A correlation in the repulsive lattice gas on a two-dimensional net with coordination 3 and 4

The infinite net has sites A, B, C and D in each cell (x,y). The bonds are A–B, A–C, A–D(0,−1), B–C, B–C(−1,0), B–D, C–D and their translates, where a bare letter means cell 0. Each site holds n = 0 or 1 particles. The Boltzmann weight has a factor (1/10)^(nᵢnⱼ) for each bond and (3/2)^nᵢ for each site. Bound ⟨nᵢnⱼ⟩ on sites A and D(0,−1), averaged over the lattice's symmetries, in any periodic Gibbs state.

Bounds are rounded outwards (lower ones down, upper ones up), and the gaps between them come from the printed numbers.

Averaging over lattice symmetries keeps a state Gibbs. In a Gibbs state any finite set of free sites has Boltzmann probabilities given its boundary (the Dobrushin–Lanford–Ruelle equations), but the boundary's distribution is unknown. So any quantity's average lies between its least and greatest conditional mean, and terms that average to zero by symmetry may be added to it first. The tables give these conditional means, with one boundary state for each distinct row of means, and in each ⟨X⟩ is the wanted average.

Let site 0 = A be free, with the boundary 1 = B, 2 = C, 3 = D(0,−1). Take X = n₀n₃, Y = n₀ and V = n₃. By symmetry ⟨Y⟩ = ⟨V⟩.
boundary | odds 0:1 | X | Y | V | X + (3/34)(Y − V)
000 | 2:3 | 0 | 3/5 | 0 | 0.053
001 | 20:3 | 3/23 | 3/23 | 1 | 21/391
010 | 20:3 | 0 | 3/23 | 0 | 0.012
011 | 200:3 | 3/203 | 3/203 | 1 | −0.072
110 | 200:3 | 0 | 3/203 | 0 | 0.001
111 | 2000:3 | 3/2003 | 3/2003 | 1 | −0.087
X is least at 000, 010 and 110, so ⟨X⟩ ≥ 0. X + (3/34)(Y − V) is greatest at 001, so ⟨X⟩ ≤ 21/391.

Let sites 0 = A, 1 = B and 2 = C be free, with the boundary 3 = D(0,−1), 4 = C(−1,0), 5 = D, 6 = B(1,0). Take X = n₀n₃, Y = n₀, V = n₃ and W = n₅. By symmetry ⟨Y⟩ = ⟨V⟩ and ⟨Y⟩ = ⟨W⟩.
boundary | X | Y | V | W | X + (2/61)(Y − V) + (1/103)(Y − W) | X + (1/15)(Y − V) + (1/42)(Y − W)
0000 | 0 | 0.316 | 0 | 0 | 0.0134 | 0.029
0001 | 0 | 0.395 | 0 | 0 | 0.017 | 0.036
0010 | 0 | 0.543 | 0 | 1 | 0.0134 | 0.025
0011 | 0 | 0.567 | 0 | 1 | 0.014 | 0.027
0101 | 0 | 0.543 | 0 | 0 | 0.023 | 0.0491
0111 | 0 | 0.594 | 0 | 1 | 0.016 | 0.030
1000 | 0.04419 | 0.04419 | 1 | 0 | 0.01328 | −0.018
1001 | 0.0614 | 0.0614 | 1 | 0 | 0.031 | 0.0003
1010 | 0.106 | 0.106 | 1 | 1 | 0.068 | 0.025
1011 | 0.116 | 0.116 | 1 | 1 | 0.078 | 0.036
1101 | 0.106 | 0.106 | 1 | 0 | 0.078 | 0.049
1111 | 0.12745 | 0.12745 | 1 | 1 | 0.090 | 0.049
X + (2/61)(Y − V) + (1/103)(Y − W) is least at 1000, so ⟨X⟩ ≥ 0.0132. X + (1/15)(Y − V) + (1/42)(Y − W) is greatest at 0101, so ⟨X⟩ ≤ 0.0491.

Using every such identity gives a linear program for the boundary states' probabilities. Each row below adds one set of free sites, which replaces any that it contains. Gaps are relative to |⟨nᵢnⱼ⟩|, which is 0.0212 at the last row's midpoint.
region added | unknowns | ⟨nᵢnⱼ⟩ ≥ | ⟨nᵢnⱼ⟩ ≤ | gap | time
each single site | 18 | 0.004 | 0.038 | 160% | 0.02 s
D(0,−1), A | 19 | 0.009 | 0.034 | 118% | 0.02 s
B, C | 16 | 0.011 | 0.034 | 108% | 0.01 s
A, B | 32 | 0.014 | 0.033 | 90% | 0.03 s
A, B, C | 19 | 0.015 | 0.033 | 85% | 0.02 s
A, B, D | 31 | 0.015 | 0.029 | 66% | 0.03 s
A, B, C, D | 16 | 0.015 | 0.029 | 66% | 0.01 s
A, B, C, D, A(0,1) | 20 | 0.0184 | 0.0243 | 28% | 0.02 s
D(0,−1), A, B, C, D, A(0,1) | 24 | 0.0184 | 0.0237 | 25% | 0.02 s
A, B, C, D, A(0,1), B(0,1), C(0,1) | 64 | 0.0200 | 0.0223 | 11% | 0.09 s

In row 10, the range is [0.0115, 0.0489] from one region and its own symmetries alone, [0.0197, 0.0234] with identities between single sites and [0.0199, 0.0223] with those between pairs. The largest shifts, in total variation, that each neighbour alone can cause in a site's distribution sum to as much as 4×54/115 ≈ 1.88, so Dobrushin's criterion does not apply. With the weight (1/10)^(nᵢnⱼ) changed to w^(nᵢnⱼ), row 10 gives [0.0094, 0.0110] at w = 1/20, [0.0353, 0.0379] at w = 1/6 and [0.0563, 0.0586] at w = 1/4.